Five quantum particles joined as a network of 6 bonds: bounds from springs

Five distinguishable particles of mass 1, except that number 5 has mass 4, move in the one-dimensional continuum at zero total momentum. They are bonded along 12, 15, 25, 34, 35, 45, and H = Σpᵢ²/2mᵢ + Σ_bonds v(r), with ħ = 1. Bound the ground-state energy E for v = ln r and v = r.

Bounds are rounded outwards (lower ones down, upper ones up), and the constants in their formulas in the safe direction. Percentages come from the printed numbers.

If the kinetic energy is at least Σap², with each p conjugate to its bond, then E is at least the sum of the lowest levels e(a) of ap² + v. The naive split divides each particle's 1/2m equally among its bonds. Any springs kr²/2 on the bonds give a split that wastes nothing: if their ground state has ⟨r²⟩ = (1/2)D on a bond, then a = kD²/2 and p = Σₗ⟨rₗ·r⟩pₗ/⟨r²⟩ (optimized Hall–Post). In the tables D, a and e are rounded down in turn, and sums count each bond of a row. For k = 1 the normal modes' z = ω² solve (z − 1)(z − 2)(z − 3)² = 0, and are 1, 2, 3, 3, so Σω = ΣD ≈ 5.878.
bonds | naive a | D | a
12, 34 | 1/4 + 1/4 = 1/2 | 1.15470 | 0.66666
15, 25, 35, 45 | 1/4 + 1/32 = 9/32 | 0.89222 | 0.39802

For v = ln r, scaling gives e(a) ≥ −0.529838 + (ln a)/2. The best springs obey k ∝ 1/D, solved by iteration (0.04 s) and rounded.
bond | naive e | e at k = 1 | tuned k | D | a | e
12 (×2) | −0.8765 | −0.7326 | 0.72 | 1.2803 | 0.5901 | −0.7936
15 (×4) | −1.1641 | −0.9905 | 1 | 0.9236 | 0.4265 | −0.9560
Summing over bonds gives E ≥ −6.4094 (naive), −5.4272 (k = 1) and −5.4112 (tuned k). Parabolas α + 4.69 kr²/2 that touch v lie above it, so envelope theory gives Σα + (1/2)Σω ≤ −7.3077 + 2.7692 × √4.69, and E ≤ −1.3106. A Gaussian with variances sD has ⟨H⟩ ≤ 0.69229/s + 3 ln s − 3.7227, so E ≤ −5.1217 at s = 0.231. Write it as exp(−ρ²/4s). Any function of this hyperradius ρ sees at most −0.69229∇² + 6 ln ρ − 7.0704 in 4 dimensions, the operator that reproduces those terms, so E ≤ −5.2318. A sum of 50 Gaussians reaches −5.3303 (7.3 s).
Thus −5.4112 ≤ E ≤ −5.3303. Relative to ⟨T⟩ = 3, the three splits fall short by 36%, 3.2% and 2.7%, and the envelope misses by 134%. Tuning the springs closes 17% of the gap left at k = 1.

For v = r, scaling gives e(a) ≥ 1.01879 a^(1/3). The best springs obey k ∝ 1/√D, solved by iteration (0.03 s) and rounded.
bond | naive e | e at k = 1 | tuned k | D | a | e
12 (×2) | 0.8086 | 0.88999 | 0.87 | 1.20824 | 0.63503 | 0.87568
15 (×4) | 0.6674 | 0.74941 | 1 | 0.90561 | 0.41006 | 0.75689
Summing over bonds gives E ≥ 4.2868 (naive), 4.77762 (k = 1) and 4.77892 (tuned k). Parabolas α + 1.69 kr²/2 that touch v lie above it, so envelope theory gives Σα + (1/2)Σω ≤ 1.8636 + 2.8625 × √1.69, and E ≤ 5.5849. A Gaussian with variances sD has ⟨H⟩ ≤ 0.71561/s + 4.7913 √s, so E ≤ 4.8043 at s = 0.447. Functions of its hyperradius see at most −0.71561∇² + 2.5487 ρ in 4 dimensions, so E ≤ 4.7934. A sum of 50 Gaussians reaches 4.7859 (7.7 s).
Thus 4.77892 ≤ E ≤ 4.7859. Relative to the best upper bound, the three splits fall short by 10%, 0.17% and 0.15%, and the envelope misses by 17%. Tuning the springs closes 16% of the gap left at k = 1.